An electron and a repulsive charge in a hard sphere with a trigonal field

In atomic units and without spin, H = ½p² + 1/r + 0.04(x³ − 3xy²) in the continuum ball r < 3, with ψ = 0 at its wall. Enclose E, the lowest level with L_z ≡ 0 mod 3, even parity in y and odd parity in z. Levels are counted within that sector.

Bounds are rounded outwards (lower ones and floors down, upper ones up). Gaps come from the printed numbers.

Split off U = 0.04(x³ − 3xy²), which is at least −1.08 in the ball. The rest separates, and local energies bound its first levels:
level | orbital (m) | at least | with U = −1.08
1 | 2p (0) | 1.720 | 0.640
2 | 4f (0) | 3.214 | 2.134
3 | 3p (0) | 4.083 | 3.003
4 | 5g (3) | 4.197 | 3.117
5 | 6h (0) | 5.324 | 4.244

Try f = r(3 − r)Y(1, 0), where Y(ℓ, m) are normalized spherical harmonics with Condon–Shortley signs, taken real and going as cos mφ.
  (x³ − 3xy²)Y(1, 0) = r³[−(2√210/105)Y(4, 3)], and ⟨r³⟩ = 63/8.
With ⟨½p²⟩ = 7/6 and ⟨1/r⟩ = 7/12, E ≤ 7/6 + 7/12 ≤ 1.750, and the variance is 0.3620. Temple's bound E ≥ ⟨H⟩ − variance/(ρ − ⟨H⟩) needs a floor ρ under level 2 but above ⟨H⟩, and 2.134 is one.

To raise it, replace U by sU − 1.08(1 − s), so that every level rises with s. A floor ρ for one level then stays valid at larger s. There, each negative root of (H − ρ)v = μ(H − ρ)²v in a basis gives a floor ρ + 1/μ for one of the levels below (Lehmann). With 123 polynomials, and each s chosen beforehand from their Ritz values:
s | floor used | new floors, from level 1 | seconds, given the matrices
0.95 | 4.244 for level 5 | 1.663, 3.140, 3.995, 4.185 | 0.009
1 | 4.185 for level 4 | 1.716, 3.191, 4.046 | 0.009
With ρ = 3.191 as the floor for level 2, the single function f gives E ≥ 1.7500 − 0.3620/1.441 ≥ 1.49. Two orthogonal functions, each normalized, do better:
function | row of H | row of H² | coefficient
r(3 − r)Y(1, 0) | 1.7500, 0.1076 | 3.424, 1.785 | 10
r(3 − r)(r − 15/8)Y(1, 0) | 0.1076, 4.3833 | 1.785, 25.619 | −1
That mixture has ⟨H⟩ ≈ 177.2313/101 ≈ 1.7548, ⟨H²⟩ ≈ 332.319/101 ≈ 3.290 and variance 0.211, so 1.60 ≤ E ≤ 1.76.

Lehmann's lower bound is Temple's for the best mixture. Here it and Ritz's upper bound use polynomials in r, x, y and z that vanish at the wall, and Δ ≈ 1.48 is the distance to level 2.
degree | functions | Lehmann from 2.134 | Lehmann from 3.191 | Ritz | gap/Δ | seconds, given the matrices
2 | 1 | 0.80 | 1.49 | 1.76 | 0.18 | 0.004
3 | 2 | 1.19 | 1.61 | 1.75 | 0.095 | 0.005
4 | 4 | 1.691 | 1.7126 | 1.7207 | 0.0055 | 0.006
5 | 7 | 1.700 | 1.7143 | 1.7175 | 0.0022 | 0.005
6 | 11 | 1.71631 | 1.71663 | 1.71676 | 8.8e-5 | 0.006
8 | 23 | 1.716669 | 1.716722 | 1.716736 | 9.5e-6 | 0.006
10 | 41 | 1.71673307 | 1.71673334 | 1.71673346 | 8.1e-8 | 0.006

The best function has ⟨x³ − 3xy²⟩ ≈ −0.191 (f has 0), and its largest weights are 0.99846 on Y(1, 0), 0.00152 on Y(4, 3), 1.5e-5 on Y(3, 0), 1.0e-6 on Y(7, 6) and 7.3e-7 on Y(5, 0) (uncertified).

Scaling the applied field:
factor | steps in s | level 2's floor before | after | lower | upper
0.1 | 0 | 3.106 | 3.106 | 1.72048 | 1.72049
0.3 | 1 | 2.890 | 3.212 | 1.72018 | 1.72019
0.7 | 1 | 2.458 | 3.203 | 1.71867 | 1.71868
1 | 2 | 2.134 | 3.191 | 1.71673 | 1.71674
1.3 | 3 | 1.810 | 3.176 | 1.71408 | 1.71409